Sums of squares for the gap of a qutrit chain with a matrix-product ground state

On an infinite chain with the states |0⟩, |1⟩, |2⟩, Ω has amplitudes ⋯A(s₁)A(s₂)⋯, where
A(0) = [[0,0], [1,2]]
A(1) = [[1,2], [0,1]]
A(2) = [[1,2], [1,0]]
In H = Σhᵢ, each h projects 2 adjacent sites on the kernel of their density matrix in Ω. Bound the bulk gap Δ.

All bounds are rounded outwards (lower ones down, upper ones up). The percentage width comes from the printed bounds, as does the percentage after “at least”, which is rounded down.

The entries of A(s₁)A(s₂) give the 2-site states that occur in Ω:
(1,1): 2|10⟩ + |11⟩ + 3|12⟩ + 2|20⟩ + |21⟩ + 3|22⟩
(1,2): 4|10⟩ + 4|11⟩ + 2|12⟩ + 4|20⟩ + 4|21⟩ + 2|22⟩
(2,1): 2|00⟩ + |01⟩ + 3|02⟩ + |10⟩ + |12⟩ + |21⟩ + |22⟩
(2,2): 4|00⟩ + 4|01⟩ + 2|02⟩ + 2|10⟩ + |11⟩ + 2|21⟩ + 2|22⟩
They span 4 of 9 dimensions. Products of length 2 span all 2×2 matrices and 3 sites have exactly 4 zero-energy states. So on any longer stretch those differ only by their end indices, and Ω is the infinite chain's only one. The range of h is the orthogonal complement, spanned by these vectors:
|01⟩ − |10⟩ + |12⟩ + |20⟩ − |22⟩
|00⟩ − |01⟩ − |10⟩ − |12⟩ + |20⟩ + |22⟩
2|00⟩ − |01⟩ − |02⟩ + |12⟩ − |22⟩
|00⟩ + 2|11⟩ + |12⟩ − 2|21⟩ − |22⟩
|00⟩ + 2|10⟩ − 2|11⟩ − |12⟩ + 3|20⟩ − 2|21⟩ − |22⟩

The transfer map E(X) = ΣA(s)XA(s)ᵀ is [[2,4,4,8], [1,1,2,2], [1,2,1,2], [2,2,2,5]] on X₁₁,X₁₂,X₂₁,X₂₂. From (x + 1)²(x − 1)(x − 10) = 0 its top eigenvalue is λ = 10, with left eigenvector L = [[3,4], [4,8]] and right R = [[3,1], [1,2]]. The next in modulus is 1, so the correlation length is 0.434.

One site has density matrix [[120,100,100], [100,101,93], [100,93,109]]/330. A single mode Σₓe^(ikx)(Oₓ − ⟨O⟩)Ω is orthogonal to Ω, so Δ is at most its energy f/S, where f and S are the Fourier sums over all x of ⟨O₀†HOₓ⟩ and of the connected Cₓ = ⟨O₀†Oₓ⟩. Cₓ and S come from unrounded values:
O | ⟨O⟩ | C₀, C₁, C₂ | f | k | S | Δ ≤
|0⟩⟨0| | 4/11 | 28/121, 8/605, −4/3025 | 0.2528 + 0.03106 cos k | 2π/3 | 20/91 | 1.08
|0⟩⟨1| | 10/33 | 0.214, 32/1089, −0.00455 | 0.2336 + (773/6885) cos k | π | 0.1457 | 0.833
|0⟩⟨2| | 10/33 | 0.238, −34/1089, 0.00635 | 0.2678 − (47/4455) cos k | π | 0.3144 | 0.886
|1⟩⟨0| | 10/33 | 296/1089, 32/1089, −0.00455 | 0.3243 + 0.07907 cos k | 2π/3 | 0.2476 | 1.16
|1⟩⟨1| | 101/330 | 0.212, −152/5445, 0.000206 | 0.268 − 0.0537 cos k | π | 0.269 | 1.20
|1⟩⟨2| | 31/110 | 0.251, 21/3025, 9/6050 | 0.299 + 0.0410 cos k | π | 0.240 | 1.08
|2⟩⟨0| | 10/33 | 296/1089, −34/1089, 0.00635 | 0.216 − 0.0395 cos k | π | 0.348 | 0.735
|2⟩⟨1| | 31/110 | 0.227, 21/3025, 9/6050 | 0.2025 + 0.02962 cos k | π | 0.2156 | 0.802
|2⟩⟨2| | 109/330 | 0.221, 0.0306, −0.000797 | 0.22426 + 0.072960 cos k | π | 0.15778 | 0.959
Optimizing a plane wave of one tensor B that replaces the A's on 1, 2, 3, 4, 5 sites (8, 24, 72, 216, 648 parameters, 2 s) gives Δ ≤ 0.6509, 0.647494, 0.647446, 0.647445, 0.647445 at k = π.

A short certificate, checked exactly, is M = 0.65{h₁,h₂} + 0.35{h₂,h₃} + {h₁,h₃} + 0.18h₁ + 0.29h₂ + 0.1h₃ ≥ 0, with h² = h. The anticommutators have total weight 1 at each distance up to 2, as in H², and farther terms commute and have products ≥ 0. So the translates of M add up to at most H² − 0.43H, and Δ ≥ 0.43.

Lower bounds. Let εₘ be the least nonzero level of m consecutive terms with open ends. Terms more than 1 apart commute, so their products are ≥ 0, and ‖h‖ ≤ 1. Squaring the block and adding its translates, as Knabe did, then gives Δ ≥ (mεₘ − 1)/(m − 1). Gosset and Mozgunov's weights j(m + 1 − j) on the terms give (25/21)(ε₄ − 1/5) at m = 4. More flexibly, a semidefinite program makes Σᵢⱼhᵢhⱼ/(m − |i − j|) − γΣhᵢ/m + Y⊗1 − 1⊗Y ≥ 0 on the block, where Y acts on the excited states of m − 1 terms, within each class of strings that they connect. Over all translates Y cancels and only distant products are missing, so H² ≥ γH and Δ ≥ γ.
m | largest matrix | εₘ ≥ | Knabe | Gosset–Mozgunov | unknowns in Y | γ | seconds
2 | 27 | 0.5358 | 0.0716 | 0.0716 | 15 | 0.583 | 0.01
3 | 81 | 0.5342 | 0.3013 | 0.325 | 276 | 0.6459 | 0.1
4 | 243 | 0.5340 | 0.378 | 0.397 | 3003 | 0.647401 | 7

What mattered at m = 3. Each version of that inequality is limited by a worst block state (uncertified), whose products at distance 0, 1, … add up to about the best γ, in units of its energy. With Y = 0 it has 1, 50, 49% of its energy on successive terms, whereas Y forces equal shares.
version | products by distance | γ
Y = 0 | 1.000, −0.699, 0.0001 | 0.3014
no products beyond distance 1 | 1.000, −0.396 | 0.603
full | 1.000, −0.362, 0.008 | 0.6459

So 0.647401 ≤ Δ ≤ 0.647445, a width of 0.0068% of the upper bound. The level ε₄ ≤ 0.5341, with <1, 1, 50, 49% of its energy on successive terms, lies at least 17% below Δ: the ends put it inside the bulk gap. A ring of 9 sites has gap 0.648 (uncertified), but these bounds are for the infinite chain.